18 + 8 unequal charges on the sphere S² with the Riesz repulsion 1/r²

26 classical particles lie on the unit sphere in ℝ³: 18 of kind A with charge q = 1 and 8 of kind B with charge q = 2. A pair at chord distance r has the energy qq′ times 1/r². Enclose the lowest total energy E₀.

Bounds are rounded outwards (lower ones down, upper ones up). Unless stated otherwise, gaps come from the printed bounds, and shares of the gap are rounded so that they add up.

With t = x·y = 1 − r²/2, two unit charges have f(t) = 1/(2 − 2t). The zonal polynomials of S² are P₁ = t, P₂ = (3t² − 1)/2, P₃ = (5t³ − 3t)/2, P₄ = (35t⁴ − 30t² + 3)/8, … By the addition theorem, Σ_ij z_i z_j P_k(t_ij) ≥ 0 for any weights z.

First take z = q. Then any h = Σ c_k P_k ≤ f with c₁, c₂, … ≥ 0 gives E₀ ≥ [1156c₀ − 50h(1)]/2, as Σq = 34 and Σq² = 50. That is the Delsarte–Yudin problem for M = 578/25 ≈ 23.12 equal particles. If their low multipoles vanished, a particle's partners would have Σ t^j = M⟨t^j⟩ − 1, with the uniform average ⟨t^j⟩, that is −1, 6.7067, −1, 3.624, −1, 2.3029, … The best h of degree m touches f at the nodes t of their Gauss or Radau rule, with weights w, and proves 25 Σ w f. The table skips some m, and uses the unrounded t and w.
m | t (w) | f(t) | lower bound
1 | −0.045 (22.12) | 0.4784 | 264
2 | −1 (5.49), 0.270 (16.63) | 0.2500, 0.6851 | 319.1
3 | −0.601 (10.92), 0.497 (11.2) | 0.3123, 0.9931 | 363.3
4 | −1 (2.4), −0.336 (11.11), 0.596 (8.61) | 0.2500, 0.3743, 1.236 | 385.1
5 | −0.794 (5.88), −0.081 (9.54), 0.662 (6.7) | 0.2787, 0.4626, 1.480 | 399.2
7 | −0.898 (3.01), −0.487 (6.26), 0.123 (7.37), 0.700 (5.49) | 0.2635, 0.3363, 0.5699, 1.668 | 406.14

A single h touches f at the same t for all pairs, whatever their charges. Instead give pairs of the kinds a and b their own h_ab = c_ab + Σ G_k[a, b] P_k ≤ f. If the matrices G_k are positive semidefinite, each multipole term T_k = ½ Σ_ij q_i q_j G_k[a_i, a_j] P_k(t_ij) is nonnegative, and E is a constant plus Σ_pairs qq′(f − h_ab) + Σ T_k. A certificate of degree 4, checked in interval arithmetic, is
h_AA = 0.8284 + 1.182 P₁ + 0.954 P₂ + 0.623 P₃ + 0.271 P₄
h_AB = 0.8146 + 1.096 P₁ + 0.838 P₂ + 0.497 P₃ + 0.189 P₄
h_BB = 0.795 + 1.017 P₁ + 0.737 P₂ + 0.398 P₃ + 0.132 P₄
The G_k pass an exact positivity test, with determinants 0.00088, 0.00085, 0.00095, 5.1×10⁻⁵. The constant is qq′c_ab for each pair, less ½q² Σ_k G_k[a, a] for each particle:
E₀ ≥ 153 × 0.8284 + 288 × 0.8146 + 112 × 0.795 − 9 × 3.03 − 16 × 2.284 = 386.576.

Semidefinite programs give the best certificates. The middle columns are the dual optimum's nearest shell with at least 0.05 partners, as t (partners), and are uncertified.
degree | A around A | A around B | B around B | lower bound | seconds
1 | −0.017 (17) | −0.047 (18) | −0.078 (7) | 264 | 0.09
2 | 0.309 (12.22) | 0.267 (14.21) | 0.223 (4.91) | 319.4 | 0.1
4 | 0.648 (7.07) | 0.59 (6.31) | 0.525 (3.27) | 386.8 | 0.2
6 | 0.759 (4.17) | 0.684 (4.72) | 0.593 (2.22) | 408.74 | 0.3
9 | 0.776 (2.73) | 0.706 (5.74) | 0.611 (0.68) | 412.23 | 0.5
15 | 0.777 (2.6) | 0.708 (5.83) | 0.618 (0.49) | 412.433 | 0.95
24 | 0.778 (2.6) | 0.708 (5.82) | 0.616 (0.51) | 412.436 | 1.5

The best of 800 numerical descents (point group C1) has its nearest pairs in these ranges (up to four in a row).
pairs | t (partners) | energy of all such pairs
A around A | 0.82 to 0.69 (3.67), 0.56 (0.11), 0.49 to 0.12 (5), 0.06 to −0.05 (1.11) | 134.7145
A around B | 0.74 to 0.66 (3.75), 0.28 to −0.19 (6.13), −0.29 to −0.66 (5), −0.72 to −0.99 (3.13) | 198.4012
B around B | 0.65 to 0.61 (2.25), 0.14 to 0.03 (2.25), −0.26 (0.5), −0.56 to −0.7 (1.75) | 80.2152
So 412.436 ≤ E₀ ≤ 413.331. Relative to the upper bound, the gap is 1.7% with a single h of degree 7, and with matrices 36% at degree 1, 23% at 2, 6.4% at 4, 1.1% at 6, 0.27% at 9, 0.22% at 15 and 0.22% at 24.

From unrounded values, the last gap comes from f − h on AA pairs (28%), T₁ (18%), f − h on AB pairs (11%), T₅ (8%) and other terms, each no larger (35% in all). In the degree-24 certificate, the top eigenvectors of G₁, G₂, …, times the charges, weight a B 1.76, 1.63, 1.48, 1.29, 1.07, 0.79, 0.41, −0.23 times as much as an A, against the charge ratio 2.